Lehmann's bounds on three ³A₁ levels of two electrons on charges 3/2, 3/2, 3/2, 3/2 and 1/2 (centred square, R = 1.5 bohr)

Two electrons move in the continuum around fixed point charges: X(2), X(3), X(4) and X(5) go round a square, at a distance R from X(1) at its centre, where R = 1.5. In atomic units Ĥ = h₁ + h₂ + 1/r₁₂, with h = −∇²/2 − (3/2)/r_X(1) − (3/2)/r_X(2) − (3/2)/r_X(3) − (3/2)/r_X(4) − (1/2)/r_X(5). Energies omit the Coulomb energy among the centres, (3/4)/1.5 + 3·(9/4)/1.5 + 2·(3/4)/2.1213 + 2·(9/4)/2.1213 + (3/4)/3 + (9/4)/3 ≈ 8.828. The point group is C2v, with X(1) at (0, 0, −0.23), X(2) at (0, 1.50, −0.23), X(3) at (0, 0, 1.27) and X(5) at (0, 0, −1.73) and the others placed by symmetry. In the sector ³A₁ (totally symmetric), the levels are E₀ ≤ E₁ ≤ …, with each multiplet counted once. Enclose the lowest few together.

Energy bounds are rounded outwards (lower ones and ρ down, upper ones up), and certified gaps are rounded up. Heights above E₀ and their percentages come from the printed bounds.

The states of h below −1 are counted by the eigenvalues above 1 of its Birman–Schwinger kernel. Expanding that in 1425 Sturmians, with a bound on the rest, shows that eigenvalue number 29 is at most 0.979, so there are only 28: 12×a₁ + 7×b₂ + 6×b₁ + 3×a₂. Gaussian orbitals |i⟩ approximate those, and 3×b₂ + 5×a₁ + 2×b₁ + a₂ more allow for correlation. Bounds on their residuals prove h ≥ Σ eᵢ|i⟩⟨i| − 1(1 − P), where P projects on all 39. These are the main ones used below, with their radius about the centre of charge, their mean inverse distance from each kind of centre (which shows where they sit) and their e:

orbital | √⟨r²⟩ | ⟨1/r_X(1)⟩ | ⟨1/r_X(2)⟩ | ⟨1/r_X(3)⟩ | ⟨1/r_X(5)⟩ | e
1a₁ | 1.05 | 1.49 | 0.70 | 0.81 | 0.58 | −4.522
2a₁ | 1.51 | 0.79 | 0.56 | 1.44 | 0.48 | −3.389
3a₁ | 1.75 | 0.97 | 0.95 | 0.50 | 0.49 | −2.898
4a₁ | 2.0 | 0.72 | 0.50 | 0.56 | 0.92 | −2.345
5a₁ | 2.4 | 0.50 | 0.45 | 0.55 | 0.39 | −1.873
6a₁ | 2.9 | 0.49 | 0.36 | 0.56 | 0.34 | −1.685
7a₁ | 3.0 | 0.44 | 0.44 | 0.42 | 0.41 | −1.488

Without repulsion a configuration has its bare energy, the sum of its e. A state with an electron outside P is only known to lie above −4.522 − 1 = −5.522, a ceiling on every bound from these orbitals. Bazley's projection restores part of the repulsion: by Cauchy–Schwarz, 1/r₁₂ is at least the operator that is (Q r₁₂ Q)⁻¹ on a set Q of configurations and 0 elsewhere, so that replacement lowers every level.

Alone in Q, a configuration is lifted by 1/⟨r₁₂⟩, which is less than its true ⟨1/r₁₂⟩, while the others stay at their bare energies. The lowest few are:

sector | configuration | bare | ⟨r₁₂⟩ | bare + 1/⟨r₁₂⟩ | ⟨1/r₁₂⟩
³A₁ | 1a₁ 2a₁ | −4.522 − 3.389 = −7.911 | 1.917 | −7.39 | 0.593
³A₁ | 1a₁ 3a₁ | −4.522 − 2.898 = −7.420 | 1.940 | −6.90 | 0.585
³A₁ | 1a₁ 4a₁ | −4.522 − 2.345 = −6.867 | 2.151 | −6.40 | 0.538
³A₁ | 1a₁ 5a₁ | −4.522 − 1.873 = −6.395 | 2.437 | −5.98 | 0.474
³A₁ | 2a₁ 3a₁ | −3.389 − 2.898 = −6.287 | 2.233 | −5.84 | 0.512
³A₁ | 1a₁ 6a₁ | −4.522 − 1.685 = −6.207 | 2.888 | −5.86 | 0.416
³A₁ | 1a₁ 7a₁ | −4.522 − 1.488 = −6.010 | 3.006 | −5.68 | 0.398

That projection supplies a ρ ≤ Eₙ. Take the lowest n Ritz functions ψ of K correlated Gaussians, with upper bounds λ and residuals r = (Ĥ − λ)ψ. If their matrix of (Ĥ − x)(Ĥ − ρ) has k negative eigenvalues, then at least k levels lie between x and ρ, so Eₙ₋ₖ > x. That is Lehmann's bound. Even with half its kinetic energy, h is certified to stay above −6. So with T the electrons' kinetic energy and any s > 0, Ĥ + c ≥ (T + s)/2 for c = 12 + s/2. Dividing the product by Ĥ + c gives a weighted bound, in which (ρ + c)μ takes the place of ‖r‖² when x is near λ, for a certified μ ≥ 2⟨r|(T + s)⁻¹|r⟩. For comparison, "one by one" estimates the gap from applying that to single functions from the top down, each taking as its ρ the better of the result for the level above and Bazley's bound on it.

³A₁ has 17·16/2 (a₁⊗a₁) + 10·9/2 (b₂⊗b₂) + 8·7/2 (b₁⊗b₁) + 4·3/2 (a₂⊗a₂) = 215 configurations. With Q made from the lowest orbitals:

orbitals | size of Q | E₀ ≥ | E₁ ≥ | E₂ ≥ | E₃ ≥
3 | 1 | −7.420 | −7.390 | −6.867 | −6.395
4 | 3 | −7.386 | −6.904 | −6.867 | −6.395
6 | 6 | −7.374 | −6.903 | −6.398 | −6.395
9 | 11 | −7.372 | −6.902 | −6.398 | −6.207
13 | 22 | −7.363 | −6.893 | −6.393 | −6.010
28 | 105 | −7.357 | −6.883 | −6.379 | −5.967
33 | 157 | −7.353 | −6.869 | −6.368 | −5.967
39 | 215 | −7.344 | −6.863 | −6.365 | −5.958

Take n = 3, ρ = −5.958, s = 2 and c = 13. In brackets is each Ritz value's gap to its weighted lower bound, with both rounded outwards:

K | λ₀ | λ₁ | λ₂ | seconds
6 | −7.128 (3.852) | −6.691 (1.886) | −6.095 (2.156) | 0.4
12 | −7.256 (1.172) | −6.759 (1.180) | −6.266 (1.596) | 0.7
24 | −7.307 (0.246) | −6.813 (0.492) | −6.317 (0.972) | 1.5
48 | −7.325 (0.069) | −6.838 (0.125) | −6.341 (0.303) | 4.7
96 | −7.330 (0.015) | −6.844 (0.028) | −6.348 (0.082) | 15
192 | −7.3310 (0.0024) | −6.8454 (0.0049) | −6.350 (0.013) | 54

At K = 192, the certified gaps compare with the estimates from the matrix's diagonal alone:

level | ‖r‖²/(ρ − λ) | unweighted gap | μ(ρ + c)/(ρ − λ) | weighted gap | one by one
E₀ | 0.328/1.3730 ≈ 0.24 | 0.26 | 0.000447·7.042/1.3730 ≈ 0.0023 | 0.0024 | 0.0058
E₁ | 0.452/0.8874 ≈ 0.51 | 0.51 | 0.000605·7.042/0.8874 ≈ 0.0048 | 0.0049 | 0.0083
E₂ | 0.290/0.392 ≈ 0.74 | 0.73 | 0.000713·7.042/0.392 ≈ 0.013 | 0.013 | 0.013

level | leading configurations (uncertified) | best enclosure | height above E₀
E₀ | 1a₁ 2a₁ 99% | [−7.3334, −7.3310] | —
E₁ | 1a₁ 3a₁ 99% | [−6.8503, −6.8454] | [0.4807, 0.4880] (±0.75%)
E₂ | 1a₁ 4a₁ 97% | [−6.363, −6.350] | [0.9680, 0.9834] (±0.79%)